Casimir bounds for a Heisenberg magnet on the complete bipartite graph of 2 + 3 sites

Site i has spin sᵢ and spin vector Sᵢ (ħ = 1). Enclose the lowest eigenvalue E₀ of
  (a) H = S₁·S₃ + S₁·S₄ + S₁·S₅ + S₂·S₃ + S₂·S₄ + S₂·S₅, with all spins 1
  (b) H = S₁·S₃ + 2S₁·S₄ + S₁·S₅ + S₂·S₃ + 2S₂·S₄ + S₂·S₅, with all spins 1/2
  (c) H = 3S₁·S₃ + 2S₁·S₄ + 2S₁·S₅ + 2S₂·S₃ + 3S₂·S₄ + 2S₂·S₅, with all spins 1/2

Bounds are rounded outwards (lower ones down, upper ones up). Percentages come from the rounded numbers as printed.

(a) Giving each term its own lowest eigenvalue, E₀ ≥ −12. Larger blocks can do better, and the addition of angular momenta solves some of them.

If the spins of two groups of sites add up to p ≥ q, the scalar product of their spin vectors is at least −q(p + 1). Allowing stars (a site with some of its neighbours), write H as the sum of the left sides in
  S₁·(S₃ + S₄ + S₅) ≥ −1·4 = −4
  S₂·(S₃ + S₄ + S₅) ≥ −4
So E₀ ≥ −8.

For an upper bound, take the state with
  S₃ + S₄ + S₅ (spin 3) and S₁ + S₂ (spin 2) coupled to spin 1 up, with scalar product −8 and ⟨S₁ᶻ⟩ = ⟨S₂ᶻ⟩ = −1/2, ⟨S₃ᶻ⟩ = ⟨S₄ᶻ⟩ = ⟨S₅ᶻ⟩ = 2/3
In a group of sites at its largest spin p, Sᵢ acts as sᵢ/p times the group's spin, and an inner bond gives sᵢsⱼ. The moments follow from a rule: if spins p and q are coupled to total spin S with Sᶻ = S, the first has the mean z component [S(S+1) + p(p+1) − q(q+1)]/(2S + 2). This gives ⟨H⟩ = −4/3 − 4/3 − 4/3 − 4/3 − 4/3 − 4/3 = −8. The bounds meet, so E₀ = −8.

(b) Term by term, E₀ ≥ −6.

Allowing stars, write H as the sum of the left sides in
  S₁·(S₃ + S₄ + S₅) ≥ −(1/2)·(5/2) = −5/4
  S₂·(S₃ + S₄ + S₅) ≥ −5/4
  S₄·(S₁ + S₂) ≥ −(1/2)·2 = −1
The shared terms add up: 1 + 1 = 2 for S₁·S₄, S₂·S₄. So E₀ ≥ −7/2 = −3.5. Allowing bipartite blocks (two groups with every bond between them) gains nothing.

For an upper bound, take 3a + 3b + 2c, where a = (1,4)(2,5), b = (1,3)(2,4), c = (1,5)(2,3) are products of singlets (↑↓ − ↓↑)/√2, with the free spin up. Between two of them, Sᵢ·Sⱼ is −3/4 or 3/4 times the overlap if their bonds link i to j in an odd or even number of steps, and otherwise 0. So
  ⟨a|H|a⟩ = (3/4)(−2 − 1) = −9/4
  ⟨a|b⟩ = 1/4, ⟨a|H|b⟩ = (3/16)(−1 − 2 − 1 − 1 − 2 − 1) = −3/2
  ⟨a|c⟩ = 1/4, ⟨a|H|c⟩ = (3/16)(−1 − 2 − 1 − 1 − 2 − 1) = −3/2
  ⟨b|H|b⟩ = (3/4)(−1 − 2) = −9/4
  ⟨b|c⟩ = 1/4, ⟨b|H|c⟩ = (3/16)(−1 − 2 − 1 − 1 − 2 − 1) = −3/2
  ⟨c|H|c⟩ = (3/4)(−1 − 1) = −3/2
and ⟨H⟩ = [9·(−9/4) + 18·(−3/2) + 12·(−3/2) + 9·(−9/4) + 12·(−3/2) + 4·(−3/2)]/[9 + 18·(1/4) + 12·(1/4) + 9 + 12·(1/4) + 4] = −219/65 ≤ −3.3692.

Hence −3.5 ≤ E₀ ≤ −3.3692, a gap of 3.9% of the trial energy's depth below the spectrum's mean (at 0). Numerically (uncertified) E₀ ≈ −3.4142, so the lower bound has 66% of the slack.

(c) Term by term, E₀ ≥ −21/2.

Allowing stars, write H as the sum of the left sides in
  S₁·S₃ ≥ −(1/2)·(3/2) = −3/4
  S₂·S₄ ≥ −3/4
  2S₁·(S₃ + S₄ + S₅) ≥ −2·(1/2)·(5/2) = −5/2
  2S₂·(S₃ + S₄ + S₅) ≥ −5/2
Here 1 + 2 = 3 for S₁·S₃, S₂·S₄. So E₀ ≥ −13/2 = −6.5. Allowing bipartite blocks gains nothing.

For an upper bound, take 3a + 2b + 2c, where a = (1,3)(2,4), b = (1,4)(2,5), c = (1,5)(2,3). So
  ⟨a|H|a⟩ = (3/4)(−3 − 3) = −9/2
  ⟨a|b⟩ = 1/4, ⟨a|H|b⟩ = (3/16)(−3 − 2 − 2 − 2 − 3 − 2) = −21/8
  ⟨a|c⟩ = 1/4, ⟨a|H|c⟩ = (3/16)(−3 − 2 − 2 − 2 − 3 − 2) = −21/8
  ⟨b|H|b⟩ = (3/4)(−2 − 2) = −3
  ⟨b|c⟩ = 1/4, ⟨b|H|c⟩ = (3/16)(−3 − 2 − 2 − 2 − 3 − 2) = −21/8
  ⟨c|H|c⟩ = (3/4)(−2 − 2) = −3
and ⟨H⟩ = [9·(−9/2) + 12·(−21/8) + 12·(−21/8) + 4·(−3) + 8·(−21/8) + 4·(−3)]/[9 + 12·(1/4) + 12·(1/4) + 4 + 8·(1/4) + 4] = −5.94.

Hence −6.5 ≤ E₀ ≤ −5.94, a gap of 9.4% of the trial energy's depth below the spectrum's mean (at 0). Numerically E₀ ≈ −5.9444, so the lower bound has over 99% of the slack.